Which operators carry a lower bound: 9 electrons in 6 orbitals of OF at 1.30 Å

OF, with its nuclei 1.30 Å apart along z. We keep 9 electrons in 6 delocalized ROHF/cc-pVTZ orbitals of the doublet, named by their main parts, and freeze the other 8. Filled in the mean field: 1 = s(O) + σ(O–F), 2 = s(O) − σ(O–F), 3 = py(F), 4 = px(O). Half filled: 5 = py(O). Empty: 6 = σ*(O–F).

Let a_p and b_p remove an up and a down electron from orbital p, and E_pq = a_p†a_q + b_p†b_q. Then H = Σ h_pq E_pq + ½ Σ (pq|rs) (E_pq E_rs − δ_qr E_ps) is defined by these rounded integrals, with h_pq = h_qp and (pq|rs) = (qp|rs) = (rs|pq). Any others are set to zero. That can drop small repulsion integrals, apart from their mean field, which we add to h. With that and the rounding, this H is only a model of the active space. Energies are in millihartree.
h11 = −6409, h22 = −5625, h33 = −4834, h44 = −5460, h55 = −5440, h66 = −5211, h12 = 149, h16 = −409, h26 = 76, h35 = −255
(11|11) = 773, (11|22) = 670, (11|33) = 536, (11|44) = 713, (11|55) = 709, (11|66) = 724, (22|22) = 700, (22|33) = 524, (22|44) = 647, (22|55) = 650, (22|66) = 669, (33|33) = 847, (33|44) = 388, (33|55) = 433, (33|66) = 623, (44|44) = 820, (44|55) = 728, (44|66) = 631, (55|55) = 799, (55|66) = 640, (66|66) = 757
(12|12) = 165, (13|13) = 31, (14|14) = 119, (15|15) = 109, (16|16) = 138, (23|23) = 27, (24|24) = 58, (25|25) = 58, (26|26) = 176, (34|34) = 3, (35|35) = 62, (36|36) = 28, (45|45) = 39, (46|46) = 33, (56|56) = 35
(11|12) = −38, (11|16) = 105, (11|26) = −17, (11|35) = 50, (22|12) = 17, (22|16) = −2, (22|26) = −35, (22|35) = 27, (33|12) = −168, (33|16) = −81, (33|26) = 187, (33|35) = −121, (44|12) = 96, (44|16) = 127, (44|26) = −114, (44|35) = 88, (55|12) = 85, (55|16) = 114, (55|26) = −98, (55|35) = 92, (66|12) = −78, (66|16) = 42, (66|26) = 40
(12|16) = 30, (12|26) = −142, (12|35) = 60, (13|15) = 34, (13|23) = −22, (13|25) = 19, (13|36) = −16, (13|56) = 20, (14|24) = 61, (14|46) = 39, (15|23) = 5, (15|25) = 61, (15|36) = 12, (15|56) = 36, (16|26) = −78, (16|35) = 59, (23|25) = 4, (23|36) = 23, (23|56) = −11, (25|36) = −4, (25|56) = 2, (26|35) = −76, (34|45) = 10

E₀ is the lowest energy of this finite-basis H for 9 electrons with total spin 1/2. ⟨H⟩ is linear in the moments γ_pq = ⟨E_pq⟩ and Γ(pq|rs) = ⟨E_pq E_rs⟩ − δ_qr γ_ps, the spin-free one- and two-electron reduced density matrices (RDMs). As H is real, we can take the state to be real, with γ_pq = γ_qp and Γ(pq|rs) = Γ(rs|pq) = Γ(qp|sr). Minimizing ⟨H⟩ over all values of the moments that meet a chosen set of necessary conditions is a semidefinite program, and gives a lower bound (the variational 2-RDM method, or bootstrap).

Our operators are the excitations E_pq, the triplet excitations M_pq = √6 b_p†a_q, the singlet pairs S_pq = b_q a_p + b_p a_q, the triplet pairs T_pq = √6 a_q a_p, the hole pairs S† and T†, and c_p = √2 a_p and c†. The square roots only clear fractions. Averaging a state over all directions of its spin leaves γ and Γ unchanged, so we always do so, for trial states too. Then γ and Γ determine the averages of our operators' products. Normal ordering gives
⟨E_pq†E_rs⟩ = δ_pr γ_qs + Γ(qp|rs)
⟨M_pq†M_rs⟩ = 3δ_pr γ_qs − Γ(qp|rs) − 2Γ(qs|rp)
⟨S_pq†S_rs⟩ = Γ(pr|qs) + Γ(ps|qr)

The N-representability conditions that we impose are:
- Sum rules, two for the number of electrons and one for the total spin: R = Σ γ_pp − 9, R_pq = Σ_r Γ(pq|rr) − 8γ_pq and V = Σ Γ(pq|qp) + 24 are zero.
- Box bounds: 0 ≤ γ_pp ≤ 2, 0 ≤ Γ(pp|qq) ≤ 4, and any other γ is within ±1 and Γ within ±2.
- ⟨A†A⟩ ≥ 0 for each single operator A above.
- The square O†O has ⟨O†O⟩ ≥ 0 for every real combination O of the operators in a chosen basis, so that their moment matrix ⟨A†B⟩ is positive semidefinite. It has a block for each type of operator, and the constant 1 counts as type E. Complete blocks give the P (S, T), Q (S†, T†) and G (E, M) conditions.

This H is small enough to diagonalize, so we do that first. To make a trial state, we take the main kets of the exact lowest state, and optimize and round their amplitudes. This trial state, which we don't normalize, gives an upper bound. In its kets, pq creates the singlet pair a_p†b_q† + a_q†b_p†, pp creates a_p†b_p†, and a lone p creates a_p†.
ψ = 200|11 22 33 44 5⟩ − 21|11 33 44 66 5⟩ − 16|11 22 44 55 3⟩ − 13|11 26 44 55 3⟩ − 9|22 33 44 66 5⟩ − 8|12 33 44 66 5⟩ − 6|15 22 33 44 6⟩ − 5|11 22 33 66 5⟩ + 5|16 22 44 55 3⟩ − 3|11 22 44 66 5⟩ − 2|11 44 55 66 3⟩ − 2|12 44 55 66 3⟩ − 2|16 22 33 44 5⟩
Its energy is U ≈ −29124.609, and its correlation energy, counted from its first ket, is 47. The orbitals hold 1.99, 1.97, 1.98, 2.00, 1.02 and 0.04 electrons. By the gap we mean U minus the lower bound, and by a gain or loss a rise or fall of the lower bound. We also use E₀ to judge our progress and decide when to stop.

We start with all 157 operators in the basis. The bound is then −29127.89, and the gap is 3.28. Adding the T1 and T2 conditions as well, ⟨O†O + OO†⟩ ≥ 0 for every cubic O, would leave 0.587. The question is which of our operators the bound needs, if we let the gap grow to a limit of about 10. Choices are made before rounding, and ties or very near ties are broken arbitrarily. Gains, losses and computed bounds follow from the rounded gaps, so a very small gain or loss shows as zero. Moments, matrix entries, weights and other diagnostics are each rounded from unrounded values, so they can disagree in the last digits, or show as zero when small. Numbers are computed in floating point unless they are called proved. Proved bounds are rounded outwards, and the windows between them come from the printed numbers, as do percentages. By the minimizer we mean the optimal moments, taken near their analytic centre if they aren't unique.

Leaving aside the smallest blocks:
block | operators | gap without it | gap with no other block
E | 37 | 58.5 | 108.8
M | 36 | 4.63 | 1786
S | 21 | 3.84 | 7551
S† | 21 | 47.6 | 4839
T | 15 | 3.28 | 15296
T† | 15 | 5.77 | 15259

The dual solution is a certificate: it writes ⟨H⟩ as the bound plus nonnegative terms, such as weighted squares. A term's slack is its value in ψ, so the slacks add up to the gap and show where the bound, or ψ, falls short. In a tight certificate, an operator's square can therefore have a large weight only if the operator nearly annihilates ψ. A certificate's split into squares isn't unique, so squares that we quote in different places can come from different splits.

These are some of the certificate's main squares:
weight | operator | slack
341 | S16† + 0.4 S26† + 0.21 S11† − 0.1 S12† + … | 0.04
317 | E26 − 0.72 E16 + 0.53 E33 − 2.31 + … | 0.67
229 | M16 + 0.23 M26 + 0.13 M22 + 0.13 M12 + … | 0.28
72 | S22† + 0.48 S11† + 0.14 S66† + 0.12 S44† + … | 0.09
65 | E32 − 0.98 E56 − 0.42 E31 − 0.21 E15 + … | 0.44
35 | M26 + 0.26 M66 + 0.22 M12 + 0.17 M22 + … | 0.15
30 | T36† + 0.65 T15† − 0.54 T13† − 0.42 T25† + … | 0.05
17 | S66 + 0.32 S55 − 0.14 S26 + 0.11 S22 + … | 0.12
The operator S16† + 0.5 S26† puts an electron into the combination of orbitals φ1 + 0.5φ2 (where φ_p is orbital p), which already holds 2.00 electrons. So its square averages to only 0.00031 in ψ, against 0.0025 for S16† alone.
Since E26 puts an electron into the nearly full s(O) − σ(O–F), it nearly annihilates ψ, and its square averages to only 0.041 there.
Since M16 puts an electron into the nearly full s(O) + σ(O–F), it nearly annihilates ψ, and its square averages to only 0.024 there.

Losses from leaving out sum rules instead: the R_pp → 0.73; the other R_pq → 0.00; the spin rules → 0.10; all but R → 1.19.

We first remove the whole of blocks T, c and c†, which leaves a gap of 3.28. We then try removing each operator in turn, and drop E14, E25, E34, E43, E44, E45, E54, E63, M13, M14, M25, M34, M41, M43, M44, M45, M51, M54, M65, S13, S14, S15, S16, S23, S24, S25, S26, S34, S36, S45, S46, S56, T14†, T24†, T34†, T45† and T46†, which add little. That leaves a gap of 3.33. From here we remove one operator at a time. Removing an operator is like adding an infinite ε to its diagonal entry in the moment matrix. As ε grows, the bound falls at the rate Z, the operator's diagonal entry in the certificate's Gram matrix. But Z shrinks as other operators take over, at first over the range r = −Z/(dZ/dε). So Zr is a rough guide to the loss. It is usually too low, and far too low if the others can't take over fully. One extra solve gives Z and r for every operator, from the interior-point solver's Hessian on the central path at a barrier weight of gap/200. The first time, we try every removal by solving again. After that we try the four with the least Zr, five at random, and those that lost least when last tried. We take the one that loses least, and the tables show it with a random sample of the others that we tried.

Next we remove these, with the gap after each: M52 → 3.33; E55 → 3.33; M11 → 3.34; M24 → 3.34; M42 → 3.35; M15 → 3.35; M35 → 3.37; E21 → 3.38; S35 → 3.40; E23 → 3.41; E15 → 3.42; E65 → 3.44; M23 → 3.45; M56 → 3.46; M31 → 3.46; M32 → 3.46; M36 → 3.46; M63 → 3.46.

With 75 operators left, the gap is 3.46. We try 10 removals, and show 6.
operator | Z | r | Zr | loss
E13 | 3.5 | 0.0090 | 0.032 | 0.04
E24 | 0.71 | 0.025 | 0.018 | 0.06
E42 | 2.6 | 0.0092 | 0.024 | 0.63
M66 | 12 | 0.023 | 0.28 | 0.28
S33 | 0.021 | 2.3 | 0.048 | 0.06
S12† | 169 | 0.012 | 2.0 | 136.2
We remove E13, which moves an electron from py(F) to s(O) + σ(O–F).

With 74 operators left, the gap is 3.50. We try 11 removals, and show 6.
operator | Z | r | Zr | loss
E16 | 171 | 0.015 | 2.6 | 10.04
E24 | 0.71 | 0.026 | 0.018 | 0.06
E36 | 3.8 | 0.0056 | 0.021 | 0.17
M12 | 9.2 | 0.0059 | 0.054 | 0.08
M46 | 14 | 0.0089 | 0.12 | 0.17
S44 | 0.051 | 2.1 | 0.11 | 0.12
We remove E24, which moves an electron from px(O) to s(O) − σ(O–F).
The new minimizer has Γ(24|24) = 0.0088 (0.005 in ψ; coefficient 58 in ⟨H⟩, counting every term with this moment), γ22 = 1.9644, γ44 = 1.997 and Γ(24|42) = −1.9642. For O = E42 − 0.3 E24,
⟨O†O⟩ = [γ22 + Γ(24|42)] + 0.09[γ44 + Γ(24|42)] − 0.6Γ(24|24) = 0.0002 + 0.0030 − 0.0053 = −0.0021, against 0.0011 in ψ.

Next we remove these, with the gap after each: M33 → 3.61; S33 → 3.68.

With 71 operators left, the gap is 3.68. We try 12 removals, and show 6.
operator | Z | r | Zr | loss
E31 | 7.9 | 0.012 | 0.095 | 0.16
E36 | 3.5 | 0.0063 | 0.022 | 0.19
E66 | 55 | 0.063 | 3.5 | 91.8
M12 | 8.8 | 0.0058 | 0.051 | 0.07
S11 | 0.059 | 1.8 | 0.11 | 0.15
S44† | 55 | 0.031 | 1.7 | 374
We remove M12, which moves an electron from s(O) − σ(O–F) to s(O) + σ(O–F) and flips its spin. That makes M26 matter more: its loss rises from 0.35 to 0.92.
The new minimizer has Γ(66|66) = 0.042 (0.034 in ψ) and Γ(22|66) = 0.0344 (0.0310 in ψ). For A = M22, B = M66, C = M12 and D = M21,
⟨A†A⟩ = 3γ22 − 3Γ(22|22) = 0.03399
⟨A†B⟩ = −Γ(22|66) − 2Γ(26|62) = −0.02204, ⟨B†B⟩ = 3γ66 − 3Γ(66|66) = 0.02271
⟨A†C⟩ = −3Γ(12|22) = −0.02361, ⟨B†C⟩ = −Γ(12|66) − 2Γ(16|62) = 0.00843, ⟨C†C⟩ = 3γ22 − 2Γ(11|22) − Γ(12|21) = 0.0243
⟨A†D⟩ = 3γ12 − 3Γ(12|22) = 0.02606, ⟨B†D⟩ = −Γ(12|66) − 2Γ(16|62) = 0.00843, ⟨C†D⟩ = −3Γ(12|12) = −0.0325, ⟨D†D⟩ = 3γ11 − 2Γ(11|22) − Γ(12|21) = 0.0984
So O = A + 0.9B + 0.3C − 0.23D has ⟨O†O⟩ = −0.00050, against 0.0044 in ψ.

Next we remove S44, which leaves a gap of 3.86.

With 69 operators left, the gap is 3.86. We try 12 removals, and show 6.
operator | Z | r | Zr | loss
E36 | 3.8 | 0.0060 | 0.023 | 0.14
E42 | 1.8 | 0.014 | 0.025 | 0.63
E62 | 9.2 | 2.3 | 21 | 30.1
M21 | 1.1 | 0.050 | 0.055 | 0.10
M64 | 0.043 | 2.5 | 0.11 | 0.14
T26† | 72 | 0.0041 | 0.30 | 29.2
We remove M21, which moves an electron from s(O) + σ(O–F) to s(O) − σ(O–F) and flips its spin.
The new minimizer has Γ(66|66) = 0.045 (0.034 in ψ). For A = M66, B = M22 and C = M21,
⟨A†A⟩ = 3γ66 − 3Γ(66|66) = 0.016
⟨A†B⟩ = −Γ(22|66) − 2Γ(26|62) = −0.0227, ⟨B†B⟩ = 3γ22 − 3Γ(22|22) = 0.033
⟨A†C⟩ = −Γ(12|66) − 2Γ(16|62) = 0.009, ⟨B†C⟩ = 3γ12 − 3Γ(12|22) = 0.027, ⟨C†C⟩ = 3γ11 − 2Γ(11|22) − Γ(12|21) = 0.10
So O = A + 0.8B − 0.3C has ⟨O†O⟩ = −0.0086, against 0.0054 in ψ.

Next we remove E36, which leaves a gap of 4.04.

With 67 operators left, the gap is 4.04. We try 12 removals, and show 8.
operator | Z | r | Zr | loss
E41 | 2.4 | 0.018 | 0.043 | 0.53
E52 | 1.2 | 1.0 | 1.2 | 1.30
M64 | 0.030 | 2.2 | 0.066 | 0.13
S11 | 0.043 | 2.0 | 0.086 | 0.10
S14† | 166 | 0.0077 | 1.3 | 86.5
S35† | 55 | 0.0042 | 0.23 | 505
S45† | 51 | 0.00089 | 0.045 | 39.0
T12† | 26 | 0.0029 | 0.075 | 56.1
We remove S11, which takes a singlet pair from s(O) + σ(O–F).

With 66 operators left, the gap is 4.14. We try 12 removals, and show 7.
operator | Z | r | Zr | loss
E41 | 2.3 | 0.020 | 0.046 | 0.55
M46 | 11 | 0.012 | 0.13 | 0.14
M64 | 0.031 | 2.3 | 0.071 | 0.14
M66 | 2.3 | 0.026 | 0.060 | 0.05
S23† | 127 | 0.055 | 7.0 | 4.02
S34† | 35 | 0.0013 | 0.046 | 39.0
S36† | 113 | 0.11 | 12 | 3.87
We remove M66, which flips the spin in σ*(O–F).
The new minimizer has Γ(66|66) = 0.049 (0.034 in ψ). For A = M66 and B = M22,
⟨A†A⟩ = 3γ66 − 3Γ(66|66) = 0.0061
⟨A†B⟩ = −Γ(22|66) − 2Γ(26|62) = −0.0207, ⟨B†B⟩ = 3γ22 − 3Γ(22|22) = 0.033
So O = A + 0.5B has ⟨O†O⟩ = −0.0064, against 0.016 in ψ.

With 65 operators left, the gap is 4.19. We try 12 removals, and show 7.
operator | Z | r | Zr | loss
E31 | 6.7 | 0.016 | 0.11 | 0.20
E35 | 88 | 0.11 | 10 | 41.0
E42 | 1.8 | 0.014 | 0.025 | 0.53
M46 | 7.8 | 0.0092 | 0.072 | 0.10
M53 | 0.033 | 2.4 | 0.079 | 0.18
S45† | 54 | 0.00087 | 0.047 | 39.0
S66† | 3.0 | 2.3 | 6.9 | 65.4
We remove M46, which moves an electron from σ*(O–F) to px(O) and flips its spin.
The new minimizer has Γ(44|66) = 0.098 (0.086 in ψ) and Γ(46|46) = −0.09 (−0.05 in ψ; coefficient 33 in ⟨H⟩). For A = M46 and B = M64,
⟨A†A⟩ = 3γ66 − 2Γ(44|66) − Γ(46|64) = 0.005
⟨A†B⟩ = −3Γ(46|46) = 0.28, ⟨B†B⟩ = 3γ44 − 2Γ(44|66) − Γ(46|64) = 5.84
So O = A − 0.05B has ⟨O†O⟩ = −0.0084, against 0.0038 in ψ.

Next we remove these, with the gap after each: M64 → 4.29; S12 → 4.41; M53 → 4.59; E31 → 4.70.

With 60 operators left, the gap is 4.70. We try 12 removals, and show 7.
operator | Z | r | Zr | loss
E16 | 212 | 0.0071 | 1.5 | 11.00
E35 | 87 | 0.11 | 10 | 41.7
E41 | 2.1 | 0.022 | 0.046 | 0.39
E42 | 1.7 | 0.017 | 0.029 | 0.61
E51 | 0.50 | 0.66 | 0.33 | 0.57
S22 | 0.12 | 1.6 | 0.19 | 0.28
S44† | 72 | 0.18 | 13 | 769
We remove S22, which takes a singlet pair from s(O) − σ(O–F).
The new minimizer has Γ(56|56) = −0.046 (0.00 in ψ; coefficient 35 in ⟨H⟩), Γ(22|22) = 1.95, Γ(25|25) = 0.01, Γ(26|26) = −0.22, Γ(55|55) = 0.047 and Γ(66|66) = 0.044. For O = S66 + 0.7 S55 + 0.1 S22,
⟨O†O⟩ = 2Γ(66|66) + 0.98Γ(55|55) + 0.02Γ(22|22) + 2.8Γ(56|56) + 0.4Γ(26|26) + 0.28Γ(25|25) = 0.088 + 0.046 + 0.039 − 0.129 − 0.088 + 0.003 = −0.041, against 0.057 in ψ.

Next we remove M22, which leaves a gap of 5.31.

With 58 operators left, the gap is 5.31. We try 10 removals, and show 6.
operator | Z | r | Zr | loss
1 | 1767 | 0.0021 | 3.7 | 7.99
E41 | 2.1 | 0.027 | 0.057 | 0.43
E42 | 1.6 | 0.020 | 0.032 | 0.52
E46 | 75 | 0.060 | 4.5 | 1.07
E51 | 0.51 | 0.65 | 0.33 | 0.58
E64 | 0.23 | 1.4 | 0.32 | 0.53
We remove E41, which moves an electron from s(O) + σ(O–F) to px(O).
The new minimizer has Γ(14|46) = −0.054 (0.00 in ψ; coefficient 78 in ⟨H⟩), γ11 = 1.99, γ16 = −0.008, γ66 = 0.05, Γ(14|41) = −1.98 and Γ(46|64) = −0.05. For O = E41 + E46,
⟨O†O⟩ = [γ11 + Γ(14|41)] + [γ66 + Γ(46|64)] + 2[γ16 + Γ(14|46)] = 0.010 + 0.000 − 0.124 = −0.114, against 0.002 in ψ.

With 57 operators left, the gap is 5.74. We try 11 removals, and show 5.
operator | Z | r | Zr | loss
E26 | 293 | 0.14 | 41 | 61.8
E42 | 1.4 | 0.022 | 0.031 | 0.16
E51 | 0.21 | 0.83 | 0.17 | 0.24
E64 | 0.22 | 1.4 | 0.31 | 0.48
T35† | 26 | 0.0024 | 0.062 | 116.0
We remove E42, which moves an electron from s(O) − σ(O–F) to px(O).
The new minimizer has Γ(24|46) = −0.13 (−0.01 in ψ; coefficient 0 in ⟨H⟩), γ22 = 1.96, γ26 = 0.00, γ66 = 0.05, Γ(24|42) = −1.96 and Γ(46|64) = −0.05. For O = E42 + E46,
⟨O†O⟩ = [γ22 + Γ(24|42)] + [γ66 + Γ(46|64)] + 2[γ26 + Γ(24|46)] = 0.00 + 0.00 − 0.26 = −0.26, against 0.002 in ψ.

With 56 operators left, the gap is 5.90. We try 13 removals, and show 6.
operator | Z | r | Zr | loss
E51 | 0.24 | 0.88 | 0.21 | 0.39
M62 | 0.46 | 2.1 | 1.0 | 1.15
S55 | 3.3 | 0.29 | 1.0 | 1.59
S66 | 6.3 | 0.14 | 0.88 | 1.59
S34† | 37 | 0.0017 | 0.063 | 39.9
S45† | 59 | 0.0011 | 0.065 | 39.9
We remove E51, which moves an electron from s(O) + σ(O–F) to py(O).
The new minimizer has Γ(25|56) = 0.13 (−0.01 in ψ; coefficient 4 in ⟨H⟩). For A = E56, B = E32, C = E51 and D = E52,
⟨A†A⟩ = γ66 + Γ(56|65) = 0.0230
⟨A†B⟩ = Γ(23|56) = 0.0081, ⟨B†B⟩ = γ22 + Γ(23|32) = 0.010
⟨A†C⟩ = γ16 + Γ(15|56) = −0.085, ⟨B†C⟩ = Γ(15|32) = 0.004, ⟨C†C⟩ = γ11 + Γ(15|51) = 0.98
⟨A†D⟩ = γ26 + Γ(25|56) = 0.113, ⟨B†D⟩ = Γ(23|52) = −0.015, ⟨C†D⟩ = γ12 + Γ(15|52) = 0.01, ⟨D†D⟩ = γ22 + Γ(25|52) = 0.96
So O = A − 0.7B + 0.1C − 0.1D has ⟨O†O⟩ = −0.0065, against 0.013 in ψ.

Next we remove these, with the gap after each: E46 → 6.81; E64 → 6.81.

With 53 operators left, the gap is 6.81. We try 11 removals, and show 8.
operator | Z | r | Zr | loss
E22 | 10 | 0.023 | 0.23 | 0.55
M26 | 46 | 0.055 | 2.5 | 1.46
M55 | 0.40 | 2.9 | 1.2 | 1.79
S15† | 197 | 0.066 | 13 | 450
S25† | 113 | 0.069 | 7.8 | 458
S33† | 154 | 0.060 | 9.2 | 426
S45† | 59 | 0.0013 | 0.077 | 40.3
T12† | 42 | 0.0028 | 0.12 | 56.5
We remove E22, which counts the electrons in s(O) − σ(O–F). That makes E33 matter more: its loss rises from 12.01 to 18.98.

With 52 operators left, the gap is 7.36. We try 12 removals, and show 7.
operator | Z | r | Zr | loss
E26 | 263 | 0.32 | 84 | 104.2
S66 | 5.2 | 0.15 | 0.78 | 1.30
S22† | 81 | 0.21 | 17 | 1036
S25† | 115 | 0.10 | 12 | 495
S34† | 39 | 0.0021 | 0.082 | 40.4
T12† | 69 | 0.0012 | 0.083 | 58.8
T35† | 27 | 0.0028 | 0.076 | 116.0
We remove S66, which takes a singlet pair from σ*(O–F).
The new minimizer has Γ(56|56) = −0.19 (0.00 in ψ; coefficient 35 in ⟨H⟩), Γ(55|55) = 0.03 and Γ(66|66) = 0.05. For O = S55 + S66,
⟨O†O⟩ = 2Γ(55|55) + 2Γ(66|66) + 4Γ(56|56) = 0.06 + 0.10 − 0.76 = −0.60, against 0.13 in ψ.

Next we remove S55, which leaves a gap of 8.66.

Every removal that we try now would take the gap past our limit, so we stop. A check of all the removals shows that the cheapest, of M55, would raise it to 10.23. We end with these 50 operators, for which the bound is −29133.27 and the gap is 8.66:
Complete blocks: S†
Block E: 1, E11, E12, E16, E26, E32, E33, E35, E52, E53, E56, E61, E62, E66
Block M: M16, M26, M55, M61, M62
Block T†: all but T14†, T24†, T34†, T45† and T46†

Losses don't add. Two operators that can stand in for each other lose more together than the sum, and two that need each other lose less. We try a random 40 of the 796 pairs that share an orbital or a block. These are the three that lose most relative to the sum, the two that lose least, and three more at random:
A | B | without A | without B | without both
E11 | E52 | 1.85 | 2.39 | 4.15
E16 | T13† | 13.34 | 5.72 | 103.4
E32 | M26 | 2.30 | 1.71 | 3.64
E33 | T23† | 17.68 | 22.3 | 1954
S13† | T13† | 19.85 | 5.72 | 365
S13† | T36† | 19.85 | 2.23 | 85.8
T12† | T35† | 58.9 | 115.9 | 118.9
T23† | T25† | 22.3 | 65.0 | 68.5

The sum-of-squares certificate for the conditions that we chose, rounded to rational numbers and verified in exact arithmetic, proves E₀ ≥ −29133.27. These are some of its main squares:
weight | operator | slack
275 | E26 − 0.75 E12 − 0.68 E16 − 2.14 + … | 1.3
251 | S16† + 0.36 S26† − 0.28 S12† + 0.18 S11† + … | 0.1
171 | M16 + 0.18 M26 − 0.05 M55 − 0.04 M61 + … | 0.5
156 | T23† − 0.25 T15† − 0.25 T36† − 0.19 T13† + … | 0.1
69 | S22† + 0.47 S11† + 0.38 S26† + 0.18 S55† + … | 0.2
40 | M26 − 0.12 M62 + 0.04 M61 + … | 0.2
The operator S26† + 2 S16† puts an electron into the combination of orbitals φ2 + 2φ1, which already holds 2.00 electrons. So its square averages to only 0.0013 in ψ, against 0.016 for S26† alone.

With the trial state, we have proved −29133.27 ≤ E₀ ≤ −29124.60, a window of 8.67, or 18% of ψ's correlation energy. Our earlier diagonalization gave E₀ ≈ −29125.00, so the lower bound is off by 8.27 and the upper by 0.40.